Hydrogen in a spherical cavity with a screening cloud and a Robin wall: Temple and Lehmann bounds

In atomic units, H = −½∇² − 1/r + 0.375 − 0.0078125r² acts in the 3D continuum region r < 4, with ∂ψ/∂r = 0.25ψ at r = 4. The terms after the first two are the potential of a uniform cloud of charge −1 that fills the ball. Enclose E, the lowest level with ℓ = 0. Levels are counted within that sector.

Bounds, including intermediate ones, are rounded outwards (lower ones down, upper ones up). Gaps and percentages come from the printed numbers.

If E < ρ ≤ E₂, the second level, then (H − E)(H − ρ) ≥ 0. That gives Temple's E ≥ ⟨H⟩ − variance/(ρ − ⟨H⟩) whenever ⟨H⟩ < ρ. A polynomial with one node whose local energy Hψ/ψ is proved to exceed 0.08 shows that E₂ does too. Take ρ = 0.08.

Put r = 4x and write the radial function as f(x). On 0 < x < 1,
  Hf = [−x f″ − 2f′ − (8 − 12x + 4x³)f]/(32x).
The measure is x² dx, and f needs f′(1) = f(1). The first three basis functions are
  f₁ = 1 + x²,  Hf₁ = −(1/4)/x + 3/16 − (1/4)x + (1/4)x² − (1/8)x⁴
  f₂ = x,  Hf₂ = −(1/16)/x − 1/4 + (3/8)x − (1/8)x³
  f₃ = 2x² − x³,  Hf₃ = −3/8 − (1/8)x + x² − (3/8)x³ − (1/4)x⁴ + (1/8)x⁵
i, j | ⟨fᵢ, fⱼ⟩ | ⟨fᵢ, Hfⱼ⟩ | ⟨Hfᵢ, Hfⱼ⟩
1, 1 | 92/105 | −347/2520 | 7039/177408
1, 2 | 5/12 | −29/480 | 187/10752
2, 2 | 1/5 | −11/420 | 127/16128
1, 3 | 331/840 | −17/315 | 53827/3548160
2, 3 | 4/21 | −29/1260 | 359/49280
3, 3 | 23/126 | −2173/110880 | 86777/11531520

Alone, f₁ has ⟨H⟩ = −347/2208 ≈ −0.1572 and variance 0.02059. Subtracting 0.02059/0.2372 ≈ 0.0868 gives E ≥ −0.2440.
The 2×2 secular equation 55104ε² + 4752ε − 1483 = 0 has roots −0.21274 and 0.12651 (rounded up), so E ≤ −0.21274. Lehmann's vector, which maximizes the Temple bound, is near
  f = f₂ = x,
  Hf = −(1/16)/x − 1/4 + (3/8)x − (1/8)x³,
with ⟨H⟩ = −11/84 ≈ −0.1310 and variance 0.02222. Subtracting 0.02222/0.211 ≈ 0.1053 gives E ≥ −0.237.
The 3×3 secular equation 3396096ε³ − 3842496ε² − 679008ε + 84131 = 0 has roots −0.22733, 0.085587 and 1.2732 (rounded up), so E ≤ −0.22733. Lehmann's vector is near
  f = 3f₁ − 13f₂ + 4f₃ = 3 − 13x + 11x² − 4x³,
  Hf = (1/16)/x + 37/16 − (49/8)x + (19/4)x² + (1/8)x³ − (11/8)x⁴ + ½x⁵,
with ⟨H⟩ = −717/7480 ≈ −0.0959 and variance 0.02397. Subtracting 0.02397/0.1759 ≈ 0.1363 gives E ≥ −0.233.

More polynomials close the gap, which is given relative to Δ = E₂ − E ≈ 0.311:
functions | Ritz upper | Temple with Ritz's vector | Lehmann lower | gap/Δ | seconds
1 | −0.157 | −0.244 | −0.244 | 0.28 | 0.001
2 | −0.212 | −0.373 | −0.237 | 0.080 | 0.002
3 | −0.2273 | −0.3122 | −0.2319 | 0.015 | 0.003
4 | −0.23086 | −0.24338 | −0.23159 | 0.0023 | 0.004
6 | −0.231135 | −0.231184 | −0.231162 | 8.7e-5 | 0.007
8 | −0.231135715 | −0.231135746 | −0.231135730 | 4.8e-8 | 0.01

At ρ = 0.08, raising the lower bound from −0.2319 to −0.231135730 closes 17% of the 3-function gap.

The sector's lowest level of H + gr² is concave in g, with slope ⟨r²⟩. Local-energy bounds put it above −0.2304729 at g = 0.0001, above −0.2318003 at g = −0.0001 and below −0.2311357 at g = 0. The two chords give 6.628 ≤ ⟨r²⟩ ≤ 6.646.